The hyperfine ground state of a colour centre with 11 nuclei

A spin 3/2, S₁, has H = Σ A S₁·I (model values, MHz) with 1 × ²⁹Si (I = 1/2, A = 30), 3 × ¹³C (I = 1/2, A = 20), 1 × ¹³C (I = 1/2, A = 12), 3 × ¹³C (I = 1/2, A = 10) and 3 × ¹³C (I = 1/2, A = −6). Bound the lowest energy E₀.

Bounds are rounded outwards (lower ones down, upper ones up), term by term in the sums for δ. Errors come from the printed bounds.

E₀ is at least the sum of the minima of H's parts, and for spins a ≤ b a dot product lies between −a(b+1) and ab. Nucleus by nucleus, E₀ ≥ −30×(1/2)×(3/2 + 1) − 3×20×(1/2)×(3/2 + 1) − 12×(1/2)×(3/2 + 1) − 3×10×(1/2)×(3/2 + 1) − 3×6×(3/2)×(1/2) = −178.5.

Call the groups' total spins S₂ to S₆. A star of bonds has no sign problem, so by Perron–Frobenius the ground state has each at its largest size, K = 1/2 for S₂, 3×1/2 = 3/2 for S₃, 1/2 for S₄, 3×1/2 = 3/2 for S₅ and 3×1/2 = 3/2 for S₆. Lieb–Mattis gives its total spin, S = |1/2 + 3/2 + 1/2 + 3/2 − 3/2 − 3/2| = 1. The collinear state gives E₀ ≤ −(3/2)×(30×1/2 + 20×3/2 + 12×1/2 + 10×3/2 + 6×3/2) = −112.5, and group by group E₀ ≥ −30×(1/2)×(3/2 + 1) − 20×(3/2)×(3/2 + 1) − 12×(1/2)×(3/2 + 1) − 10×(3/2)×(3/2 + 1) − 6×(3/2)×(3/2) = −178.5.

Slice the couplings into nested layers, each with one coupling to a sum of spins S(…):
  10 S₁·S₂ ≥ −10×(1/2)×(3/2 + 1) = −12.5
  8 S₁·S(2,3) ≥ −8×(3/2)×(2 + 1) = −36
  2 S₁·S(2,3,4) ≥ −2×(3/2)×(5/2 + 1) = −10.5
  10 S₁·S(2,3,4,5) ≥ −10×(3/2)×(4 + 1) = −75
  −6 S₁·S₆ ≥ −6×(3/2)×(3/2) = −13.5
So E₀ ≥ −147.5.

The negative couplings give at least −13.5, and the positive ones can be treated better. Split S₁ into 3 spins 1/2, and minimize each alone. For spin 1/2 and A > 0 the ground state has every group up and the central spin down, mixed with single flip-flops. Its energy is −ΣAK/2 − δ, where the secular equation reads δ = Σ A²K/(2ΣAK + 2δ − A). Here 2ΣAK = 132 and A²K = 30²×1/2 = 450, 20²×3/2 = 600, 12²×1/2 = 72, 10²×3/2 = 150. The right side falls with δ, so upper and lower bounds alternate, starting from half the largest A:
  δ ≤ 15 gives δ ≥ 450/132 + 600/142 + 72/150 + 150/152 ≥ 3.409 + 4.225 + 0.48 + 0.986 = 9.1
  δ ≥ 9.1 gives δ ≤ 450/120.2 + 600/130.2 + 72/138.2 + 150/140.2 ≤ 3.744 + 4.609 + 0.521 + 1.07 = 9.944
  δ ≤ 9.944 gives δ ≥ 450/121.888 + 600/131.888 + 72/139.888 + 150/141.888 ≥ 3.6919 + 4.5493 + 0.5146 + 1.0571 = 9.8129
  δ ≥ 9.8129 gives δ ≤ 450/121.6258 + 600/131.6258 + 72/139.6258 + 150/141.6258 ≤ 3.6999 + 4.5584 + 0.5157 + 1.0592 = 9.8332
So E₀ ≥ −13.5 − 3×(132/4 + 9.8332) = −141.9996.

From above, couple spins of sizes a and b to c (a ⊗ b → c), step by step. In a coupled state Sᵢ acts as gᵢS(X) (projection theorem), with g = 1 at first. Joining X to Y adds the energy G times the product S(X)·S(Y), where G = Σ A gᵢgⱼ over the bonds between them:
  Align S(1,6) to 3: g = 1/2, inner bonds −6×2.25 = −13.5.
  Align S(2,3,4,5) to 4: g = 1/8 for spin 1/2 and 3/8 for spin 3/2.
  S(1,6) with S(2,3,4,5), 3 ⊗ 4 → 1: product (2 − 12 − 20)/2 = −15, G = 30×(1/8)×(1/2) + 20×(3/8)×(1/2) + 12×(1/8)×(1/2) + 10×(3/8)×(1/2) = 8.25, energy −123.75.
So E₀ ≤ −13.5 − 123.75 = −137.25, with S = 1.

Diagonalizing 155 states certifies −139.94 ≤ E₀ ≤ −139.93 MHz. Measured from the upper end, and relative to the 27.43 that it gains below the collinear state, the errors are 141% for nuclei, 141% for groups, 28% for layers, 7.5% for δ and 9.8% for the coupled state. At total Sᶻ = 1, ⟨Sᶻ⟩ ≈ −0.713 for S₁, 0.255 for S₂, 0.859 for S₃, 0.326 for S₄, 1.021 for S₅ and −0.747 for S₆, which add up to it apart from rounding.